Local-energy lower bounds in the M = 0⁺ sector of charges −1, −1, +2 with masses 4, 1, 1 in a plane

Particles 1, 2 and 3 have charges −1, −1, +2 and masses 4, 1, 1, and move in a continuous plane, with 1/r potentials. With ħ = 1,
H = p₁²/8 + p₂²/2 + p₃²/2 − 2/r₁ − 2/r₂ + 1/r₁₂,
where r₁ and r₂ are measured from particle 3 and p₃ = −p₁ − p₂.
The M = 0⁺ sector has angular momentum 0 and even parity under reflection. Its continuum starts at E∞ = −6.4, the 1s energy of the pair (1, 3), whose reduced mass is 0.8. Bound the bottom E₁ of its spectrum from below without knowing any higher level, with gaps relative to the binding energy B = E∞ − E₁.

Bounds and the final range are rounded outwards (lower ends down, upper ends up). Gaps come from the printed numbers.

Barta's inequality. Take φ = exp(−S), which needn't be normalizable. Writing ψ = φf gives ⟨H⟩ = ∫ |φ|² Σᵢ|∇ᵢf|²/(2mᵢ) + ⟨Hφ/φ⟩, so E₁ is at least the infimum of the local energy Hφ/φ = V + Σᵢ(ΔᵢS − |∇ᵢS|²)/(2mᵢ). The poles of the potential V cancel if S's slope in each distance is exactly that pair's reduced mass times its attraction, divided by ½ (in a plane), here 0.8 × 2/0.5, 0.5 × 2/0.5 and −0.8 × 1/0.5. That gives S₀ = 3.2r₁ + 2r₂ − 1.6r₁₂ and, with θᵢ the angle at particle i,
Hφ/φ = −12 + 1.28 cos θ₁ + 3.2 cos θ₂ − 6.4 cos θ₃.
This is least on a straight line, since a stationary triangle would need all three cosines' coefficients to share a strict sign. With particle 1, 2 or 3 in the middle it is −16.48, −20.32 or −1.12, so E₁ ≥ −20.32. Dropping the repulsion and p₃² gives −40, which is worse. From above, 126 Hylleraas terms give E₁ ≤ −8.192, which sets the scale B ≈ 1.792.

Cubic corrections. Take S = S₀ + P/(ℓ² + r₁² + r₂²) with ℓ = 0.7, where the cubic P leaves those slopes unchanged wherever two particles meet. Hφ/φ is concave in P, so the best P solves a convex problem. Its terms were dropped one at a time, always the one least missed on a sample of triangles. The table admits them in the reverse order, and gives the best bound so far:
term added | E₁ ≥ | gap/B
r₁₂² | −20.32 | 6.8
r₁(r₂² − r₁₂²) | −16.5 | 4.6
r₂³ | −14.96 | 3.8
r₂(r₁² − r₁₂²) | −14.64 | 3.6
r₁³ | −14.56 | 3.6
r₁₂³ | −14.44 | 3.5
[r₁r₂(r₁ + r₂ − r₁₂) + r₁₂(r₁² + r₂²)/2] | −13.22 | 2.8
r₁² | −13.03 | 2.7
r₂² | −12.94 | 2.6
r₁₂(r₁² − r₂²) | −12.92 | 2.6
With all the terms, ℓ = 0.1 gives −16.38, ℓ = 0.3 gives −14.12 and ℓ = 2 gives −14.71.

Certificates. Clearing denominators turns Hφ/φ − E into a polynomial of degree 11, and its Bernstein coefficients are checked to be nonnegative on boxes of size and shape that cover all triangles, however large. With P's coefficients rounded, which can cost a little,
P = 1.2r₁₂² − 1.2r₁(r₂² − r₁₂²) proves E₁ ≥ −16.77;
P = 1.3r₁₂² − 0.62r₂³ − 0.5r₁(r₂² − r₁₂²) proves E₁ ≥ −15;
P = 0.316r₁² + 0.24r₂² + 1.51r₁₂² − 2.09r₁³ − 1.53r₂³ − 1.3r₁₂³ − 1.62r₁(r₂² − r₁₂²) − 1.72r₂(r₁² − r₁₂²) + 0.292r₁₂(r₁² − r₂²) + 2.1[r₁r₂(r₁ + r₂ − r₁₂) + r₁₂(r₁² + r₂²)/2] proves E₁ ≥ −12.97. On a few triangles, the local energy of S₀ compares as follows with that for the last P, whose three parts use the unrounded slopes:
r₁, r₂, r₁₂ | Hφ/φ for S₀ | S's three slopes | V | terms linear in S | quadratic term | Hφ/φ
0.2, 0.4, 0.2 | −16.5 | 3.18, 1.42, −0.354 | −10.0 | 12.1 | −12.7 | −10.6
0.2, 0.4, 0.6 | −1.1 | 3.31, 1.42, 0.761 | −13.33 | 10.86 | −6.22 | −8.69
0.4, 0.2, 0.2 | −20.3 | 2.45, 1.98, −0.264 | −10.00 | 13.77 | −12.93 | −9.16
0.4, 0.6, 0.8 | −6.7 | 2.79, 0.740, 0.966 | −7.1 | 1.4 | −6.6 | −12.3
0.4, 2, 2 | −9.4 | 3.46, −0.00189, 0.198 | −5.50 | 5.17 | −7.52 | −7.85
0.6, 0.8, 1 | −8.7 | 2.43, 0.481, 0.934 | −4.83 | −0.04 | −5.18 | −10.05
1, 0.4, 0.8 | −16.0 | 1.04, 1.88, 0.967 | −5.8 | 5.6 | −5.7 | −5.9
1.2, 1.6, 2 | −8.7 | 2.43, 0.363, 0.419 | −2.4 | −0.4 | −4.2 | −7.0

What holds the cubic bound down at ℓ = 0.7. The dual optimum (uncertified) is a distribution over the triangles where Hφ/φ is least. Each row merges nearby triangles and shows the heaviest:
weight | r₁, r₂, r₁₂
35% | 0.425, 0.491, 0.799
26% | 0.185, 0.185, ≈ 0 (flat)
17% | infinitely large, as 1.00 : 1.00 : ≈ 0 (flat)
12% | ≈ 0, 0.411, 0.411 (flat)
5% | 0.391, ≈ 0, 0.391 (flat)
4% | infinitely large, as 1.00 : ≈ 0 : 1.00 (flat)
1% | all others

Higher degrees. Take S = S₀ + P/(ℓ² + r₁² + r₂²)ⁿ, with P of degree 2n + 1 and ℓ from a coarse scan:
n | coefficients | ℓ | E₁ ≥ | gap/B | seconds
1 | 10 | 0.7 | −12.92 | 2.6 | 0.4
2 | 40 | 0.7 | −9.011 | 0.46 | 5
3 | 98 | 0.4 | −8.368 | 0.098 | 30
So −8.368 ≤ E₁ ≤ −8.192. The binding energy lies between 1.792 and 1.968.